Boundary terms in a cluster bound for the infinite-U Hubbard model on a chain with four-rings, hexagons and six sites per cell at n = 2/3

Spin-½ electrons move on an infinite one-dimensional lattice with sites A, B, C, D, E and F in each cell, and the operators c are projected so that no site is doubly occupied. Each cell's bonds, with the far end's cell offset in brackets, are of three types:
  α: A–E, A–F, D–E, D–F
  β: B–F, C–E
  γ: E–F(1), F–E(1)
Coordination numbers are 2 for A and D, 1 for B and C, and 5 for E and F.

  H = −Σ_bonds t T_ij,

with T_ij = Σ_σ (c†_iσ c_jσ + h.c.) and n_i = n_i↑ + n_i↓. Here t = 1. There are n = 2/3 electrons per site, or 4 per cell, and e is the ground-state energy per site.

Take the cluster A0 B0 D0 E0 F0 E1, with sites numbered 1 to 6 in that order. Sites are named by position, so B1 is site B of cell 1. Which equalities between the means of equivalent operators raise its lower bound on e most, starting from equal weights?

Bounds are rounded outwards (lower ones down, upper ones up). Gaps and percentages come from the printed numbers.

Averaging a ground state over the lattice's symmetries keeps its energy and gives equivalent terms equal means. The equivalent sites are A ~ D, B ~ C and E ~ F. So if a cluster operator h has the same total coefficient, for each type of term, as one cell of H − μ Σ n_i, then 6e − 4μ = ⟨h⟩, which is at least the lowest level λ of h over all sectors of particle number and Sᶻ. Each bound has its own best μ, and a cluster's means refer to a mixture of the lowest states of h with the right density. The cluster has the bonds α 14 15 34 35, β 25, γ 56. Equal weights give
  h = −(T_14 + T_15 + T_34 + T_35) − 2(T_25 + T_56) − μ[(n_1 + n_3) + 2 n_2 + (2/3)(n_4 + n_5 + n_6)],
and e ≥ −0.7765 at μ ≈ 0.21. The largest sector has 90 states. Some of the means that should agree are (uncertified)
  T_14 0.690, T_15 0.362;
  n_4 0.509, n_5 0.493, n_6 0.710.

Upper bounds come from trial states. Uncorrelated sites, filled at random, have energy 0. A Fermi sea with one fixed spin direction on each site (a net spin of 0.33 per site) gives e ≤ −0.5933. Matrix-product states of bond dimension 16, 40 and 100 give e ≤ −0.6217, −0.6288 and −0.6302. A gap is the distance from a lower bound to −0.6302, relative to the energy 0.6302 gained over the uncorrelated sites.

If operators O₁ and O₂ are equivalent in the lattice, a multiple of O₁ − O₂ may be added to h, and the best one forces ⟨O₁⟩ = ⟨O₂⟩. Below, operators are averaged over the permutations generated by (1 3). We write S_i for the spin at i and S_ij = ½ c†_i σ c_j + h.c. (σ being the Pauli matrices). For the five types of operator whose means disagree most, among simple ones on up to three orbitals, imposing just the most violated relation gives
  n_1 T_34 − n_1 T_35, with mean 0.371: e ≥ −0.7337;
  T_14 − T_15, with mean 0.328: e ≥ −0.7289;
  S_1·S_35 − S_1·S_34, with mean 0.278: e ≥ −0.7638;
  S_5·S_13 − S_4·S_13, with mean 0.243: e ≥ −0.7530;
  n_6 − n_5, with mean 0.217: e ≥ −0.7661.
Each step below makes such trials and keeps the best, reoptimizing all coefficients. An arrow is a translation, and ~ another symmetry.
step | O₁ | O₂ | their sites | ⟨O₁⟩, ⟨O₂⟩ before | both after | lower bound | its rise as a share of the starting gap
1 | T_14 | T_15 | A0 E0 ~ A0 F0 | 0.690, 0.362 | 0.527 | −0.7289 | 33%
2 | n_4 T_13 | n_5 T_13 | E0 A0 D0 ~ F0 A0 D0 | 0.442, 0.274 | 0.133 | −0.7229 | 4.1%
3 | n_4 | n_5 | E0 ~ F0 | 0.612, 0.498 | 0.505 | −0.7224 | 0.3%
4 | n_6 | n_4 | E1 → E0 | 0.601, 0.505 | 0.525 | −0.7203 | 1.4%
5 | S_1·S_4 | S_1·S_5 | A0 E0 ~ A0 F0 | −0.076, −0.085 | −0.085 | −0.7202 | 0.1%
6 | S_1·S_35 | S_1·S_34 | A0 D0 F0 ~ A0 D0 E0 | −0.259, −0.265 | −0.266 | −0.7200 | 0.1%
7 | S_4·S_15 | S_5·S_14 | E0 A0 F0 ~ F0 A0 E0 | −0.049, −0.059 | −0.053 | −0.7196 | 0.3%

Steps 2, 5, 6 and 7 bring in operators that h did not contain. Rounded to three decimals, the final certificate, at μ = 0.465, adds to h
  1.134(T_14 − T_15) + 0.176(n_4 T_13 − n_5 T_13) + 0.494(n_4 − n_5) + 0.273(n_6 − n_4) + 0.706(S_1·S_4 − S_1·S_5) + 0.795(S_1·S_35 − S_1·S_34) + 0.541(S_4·S_15 − S_5·S_14).
With 0, 1, 2, … electrons the lowest levels are about 0.00, −4.27, −5.74, −6.177, −6.177, −6.178, −3.29. The proved minimum gives e ≥ [−6.1777 + 0.465 × 4]/6 ≥ −0.7197. A separate certificate, not shown, has less rounded coefficients, and its own minimum over all particle numbers gives −0.7196.

Optimizing the weights of H's terms imposes 3 relations and gives −0.7210. Whole families add to that:
family | more relations | lower bound | share of that gap closed
+ S_k·S_ij | 3 | −0.7196 | 1.5%
+ n_k T_ij | 3 | −0.7203 | 0.8%
+ n_k S_i·S_j | 3 | −0.7203 | 0.8%
+ n_k n_i n_j | 1 | −0.7203 | 0.8%
+ n_i n_j | 1 | −0.7207 | 0.3%
+ the families on up to two orbitals together | 2 | −0.7206 | 0.4%
+ the families on up to three orbitals together | 12 | −0.7194 | 1.8%
The single families' largest mismatches at the optimized weights are S_1·S_35 −0.256 against S_1·S_34 −0.273; n_4 T_13 0.325 against n_5 T_13 0.301; n_4 S_1·S_3 −0.084 against n_5 S_1·S_3 −0.099; n_1 n_3 n_5 0.133 against n_1 n_3 n_4 0.112; n_1 n_5 0.283 against n_1 n_4 0.274.
The family S_i·S_j, with one relation, gains next to nothing alone and has no row. The last row took 0.1 s from a warm start, and the seven chosen relations reach 99.6% of its gain over their starting point.

The gap 0.0892 of the best bound splits among the terms of H by the difference of their uncertified means:
term | coefficient per site | mean in the bound | in the best trial state | part of the gap
T_ij on α bonds | −2/3 | 0.5312 | 0.5311 | 0.00007
T_ij on β bonds | −1/3 | 0.492 | 0.545 | −0.018
T_ij on γ bonds | −1/3 | 0.604 | 0.284 | 0.107

Result: −0.7194 ≤ e ≤ −0.6302, a gap of 14%. The lower bound comes from adding the families on up to three orbitals together, by a separate certificate that is not shown. The best mean-field energy found, −0.5933, is too high by 0.0369 to 0.1261.